Temple and Schur bounds for Ni₅ as a cubane with a dangling site

All 5 sites are Ni²⁺ (s = 1). H = Σ J Sᵢ·Sⱼ over 7 bonds (model values, cm⁻¹):
J = 20 on 1–3, 1–4, 2–3, 2–4
J = 9 on 4–5
J = −5 on 3–4
J = −4 on 1–2
Bound E(S), the lowest energy of total spin S, and find the ground state's spin.

Bounds are rounded outwards (lower ones down, upper ones up), and the squared elements w and the terms of Schur's sum are rounded up. Errors and differences come from the printed numbers.

With S(…) summing spins, H is H₀ = −4 S₁·S₂ − 5 S₃·S₄ + 20 S(1,2)·S(3,4) plus V = 9 S₄·S₅. If S(1,2), S(3,4) and S(1,2,3,4) have spins a, b and c, H₀ has Kambe's levels ε = −12 a(a+1) − 12.5 b(b+1) + 10 c(c+1) + 18. Also 9 S₄·S₅ ≥ −9×1×(1 + 1) = −18.

By Weyl, a sector's nth level is at least its nth ε − 18; ρ is this bound for n = 2. Its first Kambe state has ⟨H⟩ = η ≥ E, where each bond of V adds J × projection factors × the dot product of the groups it joins. V's squared elements w to other states follow from 6j symbols, and only nonzero ones are listed. Temple gives E ≥ η − Σw/(ρ − η) if η < ρ. The Schur complement gives E ≥ L if L < ρ and Σ w/(ε − 18 − L) ≤ η − L.

S = 1, 15 multiplets: (a, b, c) = (2, 2, 0) at ε = −129, (2, 2, 1) at −109, (2, 2, 2) at −69, (1, 2, 1) at −61, …
  η = −129 + 0 = −129, and ρ = −127.
  To (2, 2, 1) at −109: w = 9²×1 = 81
  To (2, 1, 1) at −59: w = 9²×1/3 = 27
  Temple: E ≥ −129 − 108/2 ≥ −183.00, worse than Weyl's −147.
  Schur: L = −137.31 works, as 81/10.31 + 27/60.31 ≤ 7.857 + 0.448 = 8.305 ≤ 8.31.

S = 0, 6 multiplets: (a, b, c) = (2, 2, 1) at ε = −109, (1, 2, 1) at −61, (2, 1, 1) at −59, (1, 1, 1) at −11, …
  η = −109 + 9×(1/4)×(−2) = −113.5, and ρ = −79.
  To (2, 1, 1) at −59: w = 9²×3/4 = 60.75
  Temple: E ≥ −113.5 − 60.75/34.5 ≥ −115.27.
  Schur: L = −115.1 works, as 60.75/38.1 ≤ 1.595 ≤ 1.6.

S = 2, 15 multiplets: (a, b, c) = (2, 2, 1) at ε = −109, (2, 2, 2) at −69, (1, 2, 1) at −61, (2, 1, 1) at −59, …
  η = −109 + 9×(1/4) = −106.75, and ρ = −87.
  To (2, 2, 2) at −69: w = 9²×63/80 < 63.79
  To (2, 1, 1) at −59: w = 9²×3/16 < 15.19
  To (2, 1, 2) at −19: w = 9²×9/80 = 9.1125
  Temple: E ≥ −106.75 − 88.0925/19.75 ≥ −111.22.
  Schur: L = −110.1 works, as 63.79/23.1 + 15.19/33.1 + 9.1125/73.1 ≤ 2.762 + 0.459 + 0.125 = 3.346 ≤ 3.35.

Diagonalization certifies −133.3775 ≤ E(1) ≤ −133.3774. Errors from that upper end, relative to η − E ≈ −129 + 133.3774 = 4.3774, with Schur and Ritz keeping the lowest Kambe states exactly:
  Weyl: ≥ −147 (311%)
  Temple: ≥ −183.00 (1134%)
  1 state: ≥ −137.31 (90%), ≤ −129 (100%)
  2 states: ≥ −133.60 (5.1%), ≤ −132.76 (14%)
  3 states: ≥ −133.55 (3.9%), ≤ −132.85 (12%)
  5 states: ≥ −133.3799 (0.057%), ≤ −133.357 (0.47%)
  9 states: ≥ −133.3778 (<0.01%), ≤ −133.3754 (0.046%)
With the true second level, about −108.53, in place of ρ, Temple's formula would give −129 − 108/20.47 ≈ −134.28, an error of 21%.

For other spins Weyl gives E(3) ≥ −87 from (2, 2, 2), E(4) ≥ −27 from (2, 2, 3), E(5) ≥ 53 from (2, 2, 4). So S = 1 is lowest, by between −115.1 + 133.3774 = 18.2774 and −113.5 + 133.3775 = 19.8775 cm⁻¹.